Weighted Anderson clusters for the spin-½ Heisenberg triangular tube

Each cell n ∈ ℤ has spins aₙ, bₙ and cₙ of length ½ (ħ = 1), and

H = Σₙ [aₙ·aₙ₊₁ + bₙ·bₙ₊₁ + cₙ·cₙ₊₁ + 0.5 (aₙ·bₙ + bₙ·cₙ + aₙ·cₙ)].

Bound the ground-state energy per cell, e, by sharing each coupling among its copies in a finite cluster, equally and then optimally.

Gaps come from the printed, rounded bounds.

If the translates of K add up to H, then e is at least K's lowest level. All bounds are verified and rounded outwards. On the consecutive sites a₁, b₁, c₁, a₂, b₂, c₂ (written a₁…c₂), equal shares give

K = a₁·a₂ + b₁·b₂ + c₁·c₂ + (1/4) (a₁·b₁ + a₂·b₂ + b₁·c₁ + b₂·c₂ + a₁·c₁ + a₂·c₂).

The sectors of K begin at −(10 + √73)/8 ≈ −2.3180005 for total spin 0 (5 multiplets), −1.392 for 1 (9), −0.25 for 2 (5) and 1.125 for 3 (1). So e ≥ −2.31801.

On a₁…b₃, equal shares give

K = (1/2) (a₁·a₂ + a₂·a₃ + b₁·b₂ + b₂·b₃) + c₁·c₂ + (1/6) (a₁·b₁ + a₂·b₂ + a₃·b₃) + (1/4) (b₁·c₁ + b₂·c₂ + a₁·c₁ + a₂·c₂).

The sectors of K begin at −1.924 for total spin 0 (14 multiplets), −1.791 for 1 (28), −1.069 for 2 (20), −0.186 for 3 (7) and 1.125 for 4 (1). So e ≥ −1.924.

The lowest multiplet has ⟨a₁·a₂⟩ = −0.51 and ⟨a₂·a₃⟩ = −0.46; ⟨b₁·b₂⟩ = −0.51 and ⟨b₂·b₃⟩ = −0.46; ⟨a₁·b₁⟩ = −0.35, ⟨a₂·b₂⟩ = −0.15 and ⟨a₃·b₃⟩ = −0.43; ⟨b₁·c₁⟩ = −0.061 and ⟨b₂·c₂⟩ = −0.073; ⟨a₁·c₁⟩ = −0.061 and ⟨a₂·c₂⟩ = −0.073. To first order, moving part of a positive coupling to a copy with a higher mean raises the level, though the joint optimum need not follow this for every copy. Optimizing and rounding gives

K = 0.5 a₁·a₂ + 0.5 a₂·a₃ + 0.5 b₁·b₂ + 0.5 b₂·b₃ + c₁·c₂ + 0.6 a₂·b₂ − 0.1 a₃·b₃ + 0.2 b₁·c₁ + 0.3 b₂·c₂ + 0.2 a₁·c₁ + 0.3 a₂·c₂.

The sectors of K begin at −1.8480 for total spin 0, −1.8485 for 1, −1.367 for 2, −0.238 for 3 and 1.125 for 4. So e ≥ −1.849. This cluster's −1.848 in the table below uses the shares before rounding.

Matrix-product states of bond dimension χ give e ≤ −1.105 (χ = 2), −1.322 (χ = 4), −1.426 (χ = 8), −1.444 (χ = 16), −1.456 (χ = 32) and −1.458 (χ = 48). For 12 of the 25 clusters tried, picked by their results, the table has the lower bound with equal shares, that level's total spin, and the bound with optimized shares. A gap is the distance to −1.458 as a fraction of |e| ≈ 1.458.

cluster | spins | states | equal shares | total spin | gap | optimized | gap | time
a₁…c₂ | 6 | 64 | −2.31801 | 0 | 59% | −2.31801 | 59% | 0.01 s
a₁…a₃ | 7 | 128 | −2.075 | ½ | 42% | −2.074 | 42% | 0.02 s
a₁…b₃ | 8 | 256 | −1.924 | 0 | 32% | −1.848 | 27% | 0.04 s
b₁…a₄ | 9 | 512 | −1.685 | ½ | 16% | −1.628 | 12% | 0.07 s
a₁…a₄ | 10 | 1024 | −1.709 | 0 | 17% | −1.618 | 11% | 0.1 s
a₁…b₄ | 11 | 2048 | −1.689 | ½ | 16% | −1.612 | 11% | 0.3 s
a₁…c₄ | 12 | 4096 | −1.722 | 0 | 18% | −1.608 | 10% | 4 s
b₁…a₅ | 12 | 4096 | −1.715 | 0 | 18% | −1.611 | 10% | 2 s
c₁…b₅ | 12 | 4096 | −1.715 | 0 | 18% | −1.611 | 10% | 1 s
a₁…a₅ | 13 | 8192 | −1.666 | ½ | 14% | −1.580 | 8.4% | 2 s
a₁…b₅ | 14 | 16384 | −1.652 | 0 | 13% | −1.554 | 6.6% | 4 s
b₁…c₅ | 14 | 16384 | −1.652 | 0 | 13% | −1.554 | 6.6% | 4 s

So −1.554 ≤ e ≤ −1.458. The lower bound comes from the row b₁…c₅, whose shares are listed below. Optimized, b₁…a₄ already beats the −1.652 of 14 spins with equal shares. On a₁…b₄ optimizing gains 0.077. With the rest kept equal, reweighting aₙ·aₙ₊₁, bₙ·bₙ₊₁ and cₙ·cₙ₊₁ alone recovers 66% of the unrounded gain; aₙ·bₙ, bₙ·cₙ and aₙ·cₙ alone, 12% (separate gains need not add up).

On b₁…c₅, the rounded shares below, listed from left to right, prove e ≥ −1.554. At the optimum, some state of the lowest level gives all copies of a term one mean. The means are uncertified.

term | copies' means at equal shares | new shares | common mean at the optimum | trial state
aₙ·aₙ₊₁ | −0.65, −0.26, −0.64 | 0.3, 0.49, 0.21 | −0.475 | −0.417
bₙ·bₙ₊₁ | −0.50, −0.42, −0.34, −0.57 | 0.16, 0.33, 0.35, 0.16 | −0.440 | −0.417
cₙ·cₙ₊₁ | −0.50, −0.42, −0.34, −0.57 | 0.16, 0.33, 0.35, 0.16 | −0.440 | −0.417
aₙ·bₙ | −0.09, −0.07, −0.11, −0.11 | 0.09, 0.23, 0.17, 0.01 | −0.115 | −0.138
bₙ·cₙ | −0.37, −0.17, −0.28, −0.14, −0.24 | −0.03, 0.16, 0.21, 0.18, −0.02 | −0.166 | −0.138
aₙ·cₙ | −0.09, −0.07, −0.11, −0.11 | 0.09, 0.23, 0.17, 0.01 | −0.115 | −0.140

Periodic rings have the uncertified energies per cell −1.0078 for 3 cells (above [−1.554, −1.458]), −1.6073 for 4 (below) and −1.3102 for 5 (above).

With coupling J on aₙ·bₙ, bₙ·cₙ and aₙ·cₙ, the cluster a₁…b₃ has these rounded best shares. The upper bounds use χ ≤ 16.

J | equal-share bound | shares of aₙ·aₙ₊₁ | bₙ·bₙ₊₁ | aₙ·bₙ | bₙ·cₙ | aₙ·cₙ | e ≥ | e ≤
0.25 | −1.825 | 0.5, 0.5 | 0.5, 0.5 | −0.05, 0.35, −0.05 | 0.1, 0.15 | 0.1, 0.15 | −1.780 | −1.354
0.75 | −2.047 | 0.5, 0.5 | 0.5, 0.5 | 0, 0.75, 0 | 0.25, 0.5 | 0.25, 0.5 | −1.961 | −1.559
1 | −2.192 | 0.5, 0.5 | 0.5, 0.5 | 0.1, 1, −0.1 | 0.4, 0.6 | 0.4, 0.6 | −2.077 | −1.693
1.5 | −2.542 | 0.5, 0.5 | 0.5, 0.5 | 0.25, 1.25, 0 | 0.5, 1 | 0.5, 1 | −2.370 | −1.996